Relaxation rate of a kinetically constrained spin chain

In equilibrium the sites of an infinite chain independently hold 0 or 1, with probabilities 2/5 and 3/5. Site i is redrawn at rate 1 in the surroundings ·00, ·01 and at rate 3 in the surroundings ·11 (the dot is site i), and is frozen otherwise. Bound the generator's gap Δ.

All bounds are rounded outwards (lower ones down, upper ones up). The percentage width comes from the printed bounds, as does the percentage after “at least”, which is rounded down.

Minus the generator is H = Σhᵢ, where hᵢ = g(1 − average over site i), and the rate g depends on the context, which is written with a dot for that site. A site with 11 on its right is always mobile, so that string can spread to free any site, and only constants are invariant.

On 2 free sites (in parentheses) between fixed ones, the nonzero blocks of H are
(00,01,10,11)00 (and 1 more with this spectrum): [[6,−3,−3,0], [−2,2,0,0], [−2,0,5,−3], [0,0,−2,2]]/5, characteristic polynomial x(x − 1)(5x² − 10x + 2), eigenvalues 0, (5 − √15)/5, 1, (5 + √15)/5
(00,10)10: [[3,−3], [−2,2]]/5, eigenvalues 0, 1
(00,01,10,11)11: [[12,−9,−3,0], [−6,15,0,−9], [−2,0,11,−9], [0,−6,−6,12]]/5, characteristic polynomial x(x − 3)(5x² − 35x + 48), eigenvalues 0, (35 − √265)/10, 3, (35 + √265)/10
(01,11)10: [[9,−9], [−6,6]]/5, eigenvalues 0, 3

On 3 free sites, the slowest blocks of H are
(000,001,010,011,100,101,110,111)00 (and 1 more with this spectrum): [[9,−3,−3,0,−3,0,0,0], [−2,5,0,0,0,−3,0,0], [−2,0,5,−3,0,0,0,0], [0,0,−2,11,0,0,0,−9], [−2,0,0,0,8,−3,−3,0], [0,−2,0,0,−2,4,0,0], [0,0,0,0,−2,0,5,−3], [0,0,0,−6,0,0,−2,8]]/5, characteristic polynomial x(x − 1)(5x² − 10x + 2)(125x⁴ − 1000x³ + 2700x² − 2840x + 979), eigenvalues 0, (5 − √15)/5, 0.703, 1, 1.25, …
(000,010,100,110)10: [[6,−3,−3,0], [−2,2,0,0], [−2,0,5,−3], [0,0,−2,2]]/5, characteristic polynomial x(x − 1)(5x² − 10x + 2), eigenvalues 0, (5 − √15)/5, 1, (5 + √15)/5

A short certificate, checked exactly, is M = 0.06{h₁,h₂} + 0.45{h₂,h₃} + 0.37{h₃,h₄} + 0.12{h₄,h₅} + 0.53{h₁,h₃} + 0.2{h₂,h₄} + 0.27{h₃,h₅} + 0.6{h₁,h₄} + 0.4{h₂,h₅} + {h₁,h₅} + ΣᵢΣ_P aᵢ(P) g(P) Pᵢ ≥ 0, where h = Σg(P) P, with one projector P for each context:
context | g | a₁, a₂, a₃, a₄, a₅ | g − Σa
·00 | 1 | 0.01, 0.19, 0.26, 0.15, 0.06 | 0.33
·01 | 1 | −0.13, 0, 0.4, 0.33, 0.07 | 0.33
·11 | 3 | 0.9, 0.52, 0.87, 0.16, 0.22 | 0.33
The anticommutators have total weight 1 at each distance up to 4, as in H², and farther terms commute and have products ≥ 0. So the translates of M add up to at most H² − 0.33H, and Δ ≥ 0.33.

Upper bounds. A test function Σₓe^(ikx)uₓ gives Δ ≤ f/S, its Dirichlet form over its variance, per site. Below, [w] is 1 where the string w occurs and 0 elsewhere. For u = [010] at k = π, f sums probability × rate × |change|² over one direction of each move that contributes: 0(1→0)0 12/125 × 2/5 × 1; 01(1→0)0 36/625 × 2/5 × 1; 01(1→0)11 162/3125 × 6/5 × 1. S is the Fourier sum of the covariances at all distances, and both come from unrounded values. The best few distinct bounds from each length of string, with k the best multiple of π/2 or π/3 for each u:
u | mean | covariance at distance 0, 1, … | k | S | f | Δ ≤
[0] | 2/5 | 6/25 | 0 | 6/25 | 222/625 | 37/25
[00] | 4/25 | 84/625, 24/625 | 0 | 132/625 | 984/3125 | 82/55
[10] | 6/25 | 114/625, −36/625 | π | 186/625 | 1326/3125 | 221/155
[010] | 12/125 | 0.0868, −144/15625, 216/15625 | π | 2076/15625 | 1932/15625 | 161/173
[110] | 18/125 | 0.123, −324/15625, −324/15625 | π/2 | 2574/15625 | 2898/15625 | 161/143
[1010] | 36/625 | 0.0543, −0.00332, 0.0105, −0.00332 | π | 0.0886 | 0.115 | 1.30
[01010] | 72/3125 | 0.0225, −0.000531, 0.00500, −0.000531, … | π | 0.0362 | 0.0433 | 1.20
[101010] | 216/15625 | 0.0136, −0.000191, 0.00313, −0.000191, … | π | 0.0222 | 0.0352 | 1.59
Optimizing u on 2, 3, 7, 9 sites (2, 4, 64, 256 parameters, 0.5 s) gives Δ ≤ 1.38, 0.860, 0.692, 0.684.

Lower bounds. Let εₘ be the least nonzero level of m consecutive terms with the worst fixed boundary. Terms more than 2 apart commute, so their products are ≥ 0, and ‖h‖ ≤ 3. Squaring the block and adding its translates, as Knabe did, then gives Δ ≥ (mεₘ − 2² × 3)/(m − 2), which no length below makes positive. More flexibly, a semidefinite program makes Σᵢⱼhᵢhⱼ/(m − |i − j|) − γΣhᵢ/m + Y⊗1 − 1⊗Y ≥ 0 on the block, where Y acts on the excited states of m − 1 terms, within each class of strings that they connect. Over all translates Y cancels and only distant products are missing, so H² ≥ γH and Δ ≥ γ.
m | largest matrix | εₘ ≥ | that boundary | unknowns in Y | γ | seconds
3 | 8 | 0.2254 | …00 | 20 | 0.0318 | 0.04
4 | 16 | 0.2254 | …00 | 96 | 0.270 | 0.05
5 | 32 | 0.2254 | …00 | 416 | 0.546 | 0.2
6 | 64 | 0.2254 | …00 | 1728 | 0.621 | 2
7 | 128 | 0.2254 | …00 | 7040 | 0.662 | 64
8 | 256 | 0.2254 | …00 | – | not run | 0.1

What mattered at m = 6. Each version of that inequality is limited by a worst block state (uncertified), whose products at distance 0, 1, … add up to about the best γ, in units of its energy. With Y = 0 it has ≈0, ≈0, ≈0, 17, 50, 33% of its energy on successive terms (averaged over degenerate states), whereas Y forces equal shares.
version | % of its energy in the leading contexts | products by distance | γ
Y = 0 | ·00: 67, ·01: 33 | 1.0000, −0.9295, ≈0, ≈0, ≈0, ≈0 | 0.0704
no products beyond distance 2 | ·00: 45, ·11: 28, ·01: 27 | 1.558, −0.316, −0.975 | 0.266
full | ·00: 47, ·01: 27, ·11: 26 | 1.516, −0.314, −0.779, 0.098, 0.087, 0.013 | 0.621

So 0.662 ≤ Δ ≤ 0.684, a width of 3.2% of the upper bound. The level ε₈ ≤ 0.2255, with ≈0, ≈0, ≈0, ≈0, ≈0, 17, 50, 33% of its energy on successive terms (averaged over its degenerate states), lies at least 65% below Δ: the ends put it inside the bulk gap.